How many s, p, d and f electrons does Sr⁵⁺ have?

Sr⁵⁺ (arsenic-like strontium) has 33 electrons and a fixed nucleus, with H = Σᵢ(−½∇ᵢ² − 38/rᵢ) + W (continuum, nonrelativistic, atomic units), where W sums 1/rᵢⱼ over 528 pairs. Let n count the electrons with orbital angular momentum l. Bound ⟨n⟩ in an exact ground state, of energy E.

Bounds are rounded outwards (lower ones down, upper ones up). The gap and percentages come from the printed numbers.

The Hartree–Fock determinant [Ar] 3d¹⁰ 4s² 4p³ ⁴S° gives E ≤ −3124.9. So for any number t, a lower bound L on H + tn gives, in the ground state, t⟨n⟩ ≥ L − E ≥ L + 3124.9. Smearing the 33 electrons to Gaussians of width s lowers their repulsion, and their difference from a screening charge (charges q shaped like exp(−r²/a²)) has a positive Coulomb energy. Dropping that square gives Onsager's inequality W ≥ Σᵢu(rᵢ) − D, with u(r) = maxₛ[Σq erf(r/√(a² + s²))/r − 1/(√(2π)s)] and D = ΣΣqq′/√(π(a² + a′²)). That leaves independent electrons, whose lowest levels we add up. At t = 0, (q, a) = (1.8, 0.041), (6.4, 0.12), (17, 0.38), (7.6, 0.99) gives D ≤ 1203.40 (the unrounded sum of self-energies near 31.5, 136, 303, 23.3 and cross terms near 103, 90.3, 15.6, 308, 55.0, 137). At a few radii, with one term for each Gaussian and the smeared electron's self-energy last, adding the terms as rounded:

r | best s | u(r) | screened charge 38 − ru
0.02 | 0.028 | 39 + 58 + 50 + 9 − 14 = 142 | 35.2
0.05 | 0.035 | 29.2 + 54.8 + 50.0 + 8.6 − 11.4 = 131.2 | 31.4
0.1 | 0.052 | 17.4 + 46.1 + 48.9 + 8.6 − 7.7 = 113.3 | 26.7
0.2 | 0.085 | 9.0 + 30.3 + 45.3 + 8.5 − 4.7 = 88.4 | 20.3
0.5 | 0.18 | 3.60 + 12.79 + 30.85 + 7.87 − 2.22 = 52.89 | 11.6
1 | 0.38 | 1.80 + 6.40 + 16.86 + 6.21 − 1.05 = 30.22 | 7.8
2 | 0.85 | 0.90 + 3.20 + 8.48 + 3.69 − 0.47 = 15.80 | 6.4

Lower bounds on the filled levels of −½∇² − 38/r + u are 1s² −587.33, 2s² −82.57, 2p⁶ −76.22, 3s² −15.73, 3p⁶ −13.28, 3d¹⁰ −8.72, 4s² −4.23, 4p³ −3.51, so E ≥ −2014.45 − 1203.40 ≥ −3217.9. That gap, 93.0 or 3.0% of the upper bound's size, gets divided by t, so t can't be small, while a large t distorts the atom.

The term tn shifts every level of one l by t, so t > 0 bounds the count from below and t < 0 from above. Each time the screening is refitted and the levels are refilled. An l that the determinant leaves empty is only lowered. The table has the best t of a round series, and, if that gives information, a smaller and a larger one.

l | t | L | count
s | 30 | −3069.6 | ≥ 1.8
s | 70 | −2909.7 | ≥ 3.0
s | 150 | −2721.3 | ≥ 2.6
s | −10 | −3322.2 | ≤ 19.8
s | −20 | −3475.6 | ≤ 17.6
s | −50 | −4199.8 | ≤ 21.5
p | 30 | −2958.3 | ≥ 5.5
p | 70 | −2718.3 | ≥ 5.8
p | 150 | −2599.3 | ≥ 3.5
p | −7 | −3337.0 | ≤ 30.3
p | −15 | −3507.8 | ≤ 25.6
p | −30 | −3917.0 | ≤ 26.5
d | 7 | −3150.8 | ≥ −3.7 (no information)
d | 15 | −3117.1 | ≥ 0.5
d | 30 | −3117.1 | ≥ 0.2
d | −10 | −3360.4 | ≤ 23.6
d | −20 | −3553.3 | ≤ 21.5
d | −50 | −4243.2 | ≤ 22.4
f | −7 | −3239.7 | ≤ 16.4
f | −15 | −3314.6 | ≤ 12.7
f | −30 | −3594.1 | ≤ 15.7

With the s levels lowered by 20, (q, a) = (2.2, 0.043), (7.6, 0.14), (12.5, 0.44), (9.3, 3.2) gives D ≤ 865.85 and, per electron, the lower bounds 1s² −622.45, 2s² −117.19, 2p⁶ −91.07, 3s² −46.86, 4s² −30.40, 5s² −24.86, 3p⁶ −24.55, 6s² −22.50, 7s² −21.43, 8s² −20.92, 9s² −20.65, 10s² −20.49, 3d −20.44, so H + tn ≥ −2609.66 − 865.85 ≥ −3475.6. Compared with t = 0, the filling has 2 more in 5s, 2 more in 6s, 2 more in 7s, 2 more in 8s, 2 more in 9s and 2 more in 10s, with 9 fewer in 3d and 3 fewer in 4p. Hence the s count is ≤ (−3475.6 + 3124.9)/(−20) ≤ 17.6.

With the p levels lowered by 15, (q, a) = (2.1, 0.042), (7, 0.13), (12.5, 0.4), (11.1, 1.5) gives D ≤ 987.29 and, per electron, the lower bounds 1s² −596.55, 2p⁶ −100.99, 2s² −92.25, 3p⁶ −35.28, 3s² −22.63, 4p⁶ −21.18, 5p⁶ −17.36, 6p³ −16.24, so H + tn ≥ −2520.44 − 987.29 ≥ −3507.8. Compared with t = 0, the filling has 3 more in 4p, 6 more in 5p and 3 more in 6p, with 10 fewer in 3d and 2 fewer in 4s. Hence the p count is ≤ (−3507.8 + 3124.9)/(−15) ≤ 25.6.

With the d levels lowered by 20, (q, a) = (2, 0.043), (7.3, 0.14), (10.6, 0.35), (12.6, 1.2) gives D ≤ 1011.93 and, per electron, the lower bounds 1s² −597.73, 2s² −90.81, 2p⁶ −84.77, 3d¹⁰ −34.92, 4d¹⁰ −24.13, 5d³ −21.72, so H + tn ≥ −2541.36 − 1011.93 ≥ −3553.3. Compared with t = 0, the filling has 10 more in 4d and 3 more in 5d, with 2 fewer in 3s, 6 fewer in 3p, 2 fewer in 4s and 3 fewer in 4p. Hence the d count is ≤ (−3553.3 + 3124.9)/(−20) ≤ 21.5.

Taking the best rows, and that each count lies between 0 and 33:

l | determinant | certified
s | 2 + 2 + 2 + 2 | 3.0 to 17.6
p | 6 + 6 + 3 | 5.8 to 25.6
d | 10 | 0.5 to 21.5
f | 0 | 0.0 to 12.7

The lower bounds account for 9.3 of the 33 electrons, or 28%. The table shows a positive mean count for s, p and d, and leaves that open for f.